Sturmian bounds for LiH₈¹⁰⁺ as a centred cube

Nucleus 1 (charge 3) is at the origin; nuclei 2–9 (charge 1) are 1.5 from the origin along (±1,±1,±1). They are held fixed. An electron in ℝ³, at distances r₁, …, r₉ from them, has H = −½Δ − 3/r₁ − 1/r₂ − … − 1/r₉ in atomic units. We enclose its ground energy E.

Bounds are rounded outwards (lower ones down, upper ones up), and the ratios Mv/v up for E's lower bound and down for its upper one. Gaps and percentages of −E come from the printed bounds.

The point group Oh makes the sites within {2–9} equivalent. The table gives the distances Rᵢⱼ, the potential of the other charges Zⱼ, and ⟨H⟩ (rounded up) in each nucleus's own 1s orbital. Distances, overlaps and matrices are shown rounded, but used unrounded.
site | to 1 | to 2–9 | Σ Zⱼ/Rᵢⱼ | 1s energy
1 | – | 1.5 (×8) | 5.33 | −9.82
2 | 1.5 | 1.73 (×3), 2.45 (×3), 3 | 5.29 | −5.35
Site 1 gives E ≤ −9.82, and merging all 11 units of charge gives E ≥ −60.5.

In the inner product of −½Δ + k²/2, k/rᵢ = Σₙ Pᵢₙ/n, where Pᵢₙ projects on the n² Sturmians of shell n about site i (hydrogen orbitals, all with exponent k). So H ≥ −k²/2 exactly when K = Σ ZᵢPᵢₙ/n is at most k (Birman–Schwinger). Past shell N, replacing 1/n by 1/(N+1) raises K and gives a lower bound on E, while replacing it by 0 gives an upper bound. As Σₙ Pᵢₙ = 1, either leaves a finite matrix.

For N = 1, K ≤ 5.5 + ½Σ ZᵢPᵢ₁, and that sum's nonzero eigenvalues are those of Mᵢⱼ = S(Rᵢⱼ)Zⱼ, with the overlap S(R) = (1+kR)e^(−kR). For a positive v, the top one lies between the least and greatest (Mv)ᵢ/vᵢ (Collatz–Wielandt). At k = 7.1, S(1.5) = 0.00028 and the rest are under 0.0005. With v = 1 the greatest ratio is 3.003. So K ≤ 5.5 + 3.003/2 ≤ 7.1, and E ≥ −25.205.
For the upper bound, K ≥ Σ ZᵢPᵢ₁. At k = 3, S(1.5) = 0.061, S(1.73) = 0.034, S(2.45) = 0.0054 and S(3) = 0.0012. Here are M, with its columns summed over equivalent sites, and a v:
M | 1 | 2–9 | v | Mv/v
1 | 3 | 0.489 | 11 | 3.044
2 | 0.183 | 1.120 | 1 | 3.136
So K reaches 3.044 ≥ 3, and E ≤ −4.5.

For N = 2, K ≤ 11/3 + Σ Zᵢ(2Pᵢ₁/3 + Pᵢ₂/6). The ground state is positive, hence symmetric, which leaves 5 functions: the 1s, the 2s and the 2p that points away from the centroid, each summed over equivalent sites and divided by the root of their number. With w = kR, overlaps along a bond are e^(−w) times −2w²/3 (1s, 2s), 1+w−2w²/3+w³/3 (2s, 2s), 2w(1+w)/3 (1s, facing 2p), w(1+w−w²)/3 (2s, facing 2p), 1+w−w³/3 (parallel 2pσ) and 1+w+w²/3 (2pπ). At k = 5.7, let G be the Gram matrix, and d be 5.7 − 11/3 divided by 2Zᵢ/3 or Zᵢ/6. Then G ≤ diag(d) proves K ≤ k.
G | 1s on 1 | 2s on 1 | 1s on 2–9 | 2s on 2–9 | 2p on 2–9 | d
1s on 1 | 1.000 | 0.000 | 0.005 | −0.027 | −0.030 | 61/60
2s on 1 | 0.000 | 1.000 | −0.027 | 0.093 | 0.099 | 61/15
1s on 2–9 | 0.005 | −0.027 | 1.002 | −0.010 | −0.007 | 3.05
2s on 2–9 | −0.027 | 0.093 | −0.010 | 1.043 | 0.027 | 12.2
2p on 2–9 | −0.030 | 0.099 | −0.007 | 0.027 | 1.022 | 12.2
diag(d) − G has the positive pivots 0.0167, 3.07, 2.05, 11.1 and 11.1, so E ≥ −16.245.

More shells, with k tuned, give these bounds in interval arithmetic. Only functions invariant under Oh are needed, as the ground state is positive.
N | functions | tail 11/(N+1) | lower | upper | gap/(−E) | time
1 | 2 | 11/2 | −24.6 | −4.6 | 204% | 20 ms
2 | 5 | 11/3 | −16.1 | −5.3 | 110% | 20 ms
3 | 9 | 11/4 | −12.6 | −6.7 | 60% | 20 ms
4 | 15 | 11/5 | −11.0 | −8.0 | 31% | 20 ms
6 | 35 | 11/7 | −10.17 | −9.40 | 7.8% | 20 ms
8 | 68 | 11/9 | −9.98 | −9.63 | 3.6% | 30 ms
12 | 182 | 11/13 | −9.88 | −9.76 | 1.2% | 90 ms
16 | 383 | 11/17 | −9.855 | −9.799 | 0.57% | 0.4 s
20 | 694 | 11/21 | −9.845 | −9.813 | 0.33% | 1.2 s
From N = 12 to 20 the gap falls like N^−2.6. At N = 20 the printed upper bound still doesn't beat site 1's single orbital, −9.82. An uncertified Ritz calculation in 396 Gaussians gives −9.832.

A cut only misprices the weight beyond it. Here, uncertified, are the N = 20 trial state's weights ⟨Pᵢₙ⟩ in percent, the Gaussians' ⟨1/rᵢ⟩ = −∂E/∂Zᵢ, and the same derivative of the N = 2 lower bound.
site | n=1 | 2 | 3 | 4 | 5 | 6 | 7 | n>7 | ⟨1/rᵢ⟩ | at N=2
1 | 85.5 | 13.4 | 1.0 | 0.1 | <0.1 | <0.1 | <0.1 | <0.1 | 3.00 | 5.66
2 | 0.2 | 1.7 | 9.8 | 25.8 | 28.4 | 12.5 | 5.9 | 15.7 | 0.667 | 1.89
So ⟨−½Δ⟩ ≈ −9.832 + 3×3.00 + 8×0.667 ≈ 4.5. Cutting only some sites from 20 shells to 2 drops the lower bound from −9.845 to −16.06 for {2–9} (63% of −E) and −9.846 for {1} (0.010%).

Taking one nucleus away, with the others fixed, releases its repulsion less the rise in E:
removed | N | new E | repulsion lost | net energy released
1 | 16 | [−4.4838, −4.4820] | 16 | [10.637, 10.671]
2 | 12 | [−9.22, −9.10] | [5.290, 5.291] | [4.54, 4.70]
Losing nucleus 1 provably releases most among these.